Counting the levels of a Coulomb potential with an exponential well

In the continuum in three dimensions, H = −½∇² + V(r) in atomic units, with V(r) = −1/r − 8e^(−r). For E = −0.006, −0.01 and −0.024, limit the number N(ℓ) of levels below E with angular momentum ℓ, and the total Σ(2ℓ + 1)N(ℓ).

Limits and their constants are rounded outwards to the digits shown (lower ones down, upper ones up), before being turned into whole counts; bounds on q may have an extra margin. The tables' limits and the percentages come from the printed numbers.

In t = ln r, N(ℓ) counts the levels of −d²/dt² − q below −λ², where λ = ℓ + ½ and q = r²(E − V)/0.5. At E = −0.006, q = 2r − 0.012r² + 16r²e^(−r), which peaks at r ≈ 83 and vanishes at 167. As q ≤ 83.34 ≤ 9.5², only ℓ ≤ 8 can count (Hardy). Each nodal interval needs its own share of ∫q₊^p dt, where q₊ = max(q, 0) (Bargmann for p = 1, otherwise Glaser–Martin–Grosse–Thirring):
∫q₊ dt ≈ 182.67, times 1/2, gives N ≤ 91.34/λ
∫q₊² dt ≈ 9481.0, times 3/16, gives N ≤ 1778/λ³
∫q₊⁴ dt ≈ 4.4130×10⁷, times 945/8192, gives N ≤ 5091000/λ⁷
∫√q₊ dt ≈ 32.370, times 2/π, gives N ≤ 20.61, as V is monotonic (Calogero–Cohn)
Solvable wells in t, with y ∝ r^b, give both limits. Morse's c + A(2y − y²) has ⌈(√A − √(λ² − c))/|b| − ½⌉ levels. A negative count means none. Interval arithmetic proves:
(a) Aimed at ℓ = 0, y = r/83 allows q ≥ 83(2y − y²), so N ≥ ⌈8.610 − λ⌉.
(b) Aimed at ℓ = 6, y = r/83 allows q ≤ 10.35 + 73(2y − y²), so N ≤ ⌈8.045 − √(λ² − 10.35)⌉ for λ² > 10.35.
(c) Aimed at ℓ = 0, y = (r/77)^(2/3) allows q ≤ 85(2y − y²), so N ≤ ⌈13.330 − 3λ/2⌉.
The table has the three integral limits that depend on λ, which are to be rounded down, and the lettered ones, which are to be rounded up. Then come the range that all the limits prove, Calogero and Cohn's included, and the true N from a validated node count.
ℓ | p=1 | p=2 | p=4 | (a) | (b) | (c) | proved | N
0 | 182.7 | 14300 | 652000000 | 8.11 | none | 12.58 | 9–13 | 10
1 | 60.9 | 527 | 298000 | 7.11 | none | 11.08 | 8–12 | 9
2 | 36.6 | 114 | 8350 | 6.11 | none | 9.58 | 7–10 | 8
3 | 26.1 | 41.5 | 792 | 5.11 | 6.67 | 8.08 | 6–7 | 6
4 | 20.3 | 19.6 | 137 | 4.11 | 4.90 | 6.58 | 5 | 5
5 | 16.7 | 10.7 | 33.5 | 3.11 | 3.59 | 5.08 | 4 | 4
6 | 14.1 | 6.48 | 10.4 | 2.11 | 2.40 | 3.58 | 3 | 3
7 | 12.2 | 4.22 | 3.82 | 1.11 | 1.28 | 2.08 | 2 | 2
8 | 10.8 | 2.90 | 1.59 | 0.11 | 0.18 | 0.58 | 1 | 1
The total, 294, is bracketed by 9 + 24 + 35 + 42 + 45 + 44 + 39 + 30 + 17 = 285 and 13 + 36 + 50 + 49 + 45 + 44 + 39 + 30 + 17 = 323. For ℓ ≤ 8, Bargmann alone allows 1612, and all the integrals 741. Numerically, as λ rises from ½, N drops at λ ≈ 0.95, 1.93, 2.66, 3.27, 3.69, 4.63, 5.63, 6.63, 7.63 and 8.63. These have Σλ ≈ 45.65 and Σλ³ ≈ 1768, which are 50% and 99% of their Lieb–Thirring limits, 91.34 and 1778.

At E = −0.01, q = 2r − 0.02r² + 16r²e^(−r), which peaks at r ≈ 50 and vanishes at 100. As q ≤ 50.01 ≤ 7.5², only ℓ ≤ 6 can count. The integrals are about 116.00, 3553.5, 5751300 and 25.913, so N ≤ 58.01/λ, 666.3/λ³, 663500/λ⁷ and 16.50.
(a) Aimed at ℓ = 0, y = r/50 allows q ≥ 50(2y − y²), so N ≥ ⌈6.571 − λ⌉.
(b) Aimed at ℓ = 4, y = r/50 allows q ≤ 9.39 + 41(2y − y²), so N ≤ ⌈5.904 − √(λ² − 9.39)⌉ for λ² > 9.39.
(c) Aimed at ℓ = 0, y = (r/39)^(2/3) allows q ≤ 55(2y − y²), so N ≤ ⌈10.625 − 3λ/2⌉.
ℓ | p=1 | p=2 | p=4 | (a) | (b) | (c) | proved | N
0 | 116.1 | 5340 | 85000000 | 6.07 | none | 9.88 | 7–10 | 8
1 | 38.7 | 198 | 38900 | 5.07 | none | 8.38 | 6–9 | 7
2 | 23.3 | 42.7 | 1090 | 4.07 | none | 6.88 | 5–7 | 6
3 | 16.6 | 15.6 | 104 | 3.07 | 4.22 | 5.38 | 4–5 | 4
4 | 12.9 | 7.32 | 17.8 | 2.07 | 2.61 | 3.88 | 3 | 3
5 | 10.6 | 4.01 | 4.36 | 1.07 | 1.34 | 2.38 | 2 | 2
6 | 8.93 | 2.43 | 1.36 | 0.07 | 0.18 | 0.88 | 1 | 1
The total, 149, is bracketed by 7 + 18 + 25 + 28 + 27 + 22 + 13 = 140 and 10 + 27 + 35 + 35 + 27 + 22 + 13 = 169.

At E = −0.024, q = 2r − 0.048r² + 16r²e^(−r), which peaks at r ≈ 21 and vanishes at 41.7. As q ≤ 20.84 ≤ 5.5², only ℓ ≤ 4 can count. The integrals are about 57.667, 793.49, 205850 and 18.066, so N ≤ 28.84/λ, 148.8/λ³, 23750/λ⁷ and 11.51.
(a) Aimed at ℓ = 3, y = r/21 allows q ≥ −1.21 + 22(2y − y²), so N ≥ ⌈4.190 − √(λ² + 1.21)⌉.
(b) Aimed at ℓ = 0, y = r/19 allows q ≥ 19(2y − y²), so N ≥ ⌈3.858 − λ⌉.
(c) Aimed at ℓ = 3, y = r/19 allows q ≤ 10.35 + 11(2y − y²), so N ≤ ⌈2.817 − √(λ² − 10.35)⌉ for λ² > 10.35.
(d) Aimed at ℓ = 0, y = (r/15)^(2/3) allows q ≤ 29(2y − y²), so N ≤ ⌈7.578 − 3λ/2⌉.
ℓ | p=1 | p=2 | p=4 | (a) | (b) | (c) | (d) | proved | N
0 | 57.7 | 1200 | 3040000 | 2.98 | 3.35 | none | 6.83 | 4–7 | 5
1 | 19.3 | 44.1 | 1400 | 2.32 | 2.35 | none | 5.33 | 3–6 | 4
2 | 11.6 | 9.53 | 38.92 | 1.45 | 1.35 | none | 3.83 | 2–4 | 3
3 | 8.24 | 3.48 | 3.70 | 0.52 | 0.35 | 1.44 | 2.33 | 1–2 | 1
4 | 6.41 | 1.64 | 0.64 | −0.45 | −0.65 | −0.32 | 0.83 | 0 | 0
The total, 39, is bracketed by 4 + 9 + 10 + 7 = 30 and 7 + 18 + 20 + 14 = 59.

Where the rounded working above lands on a short decimal, the bound is taken one unit further out, to allow for the digits not shown.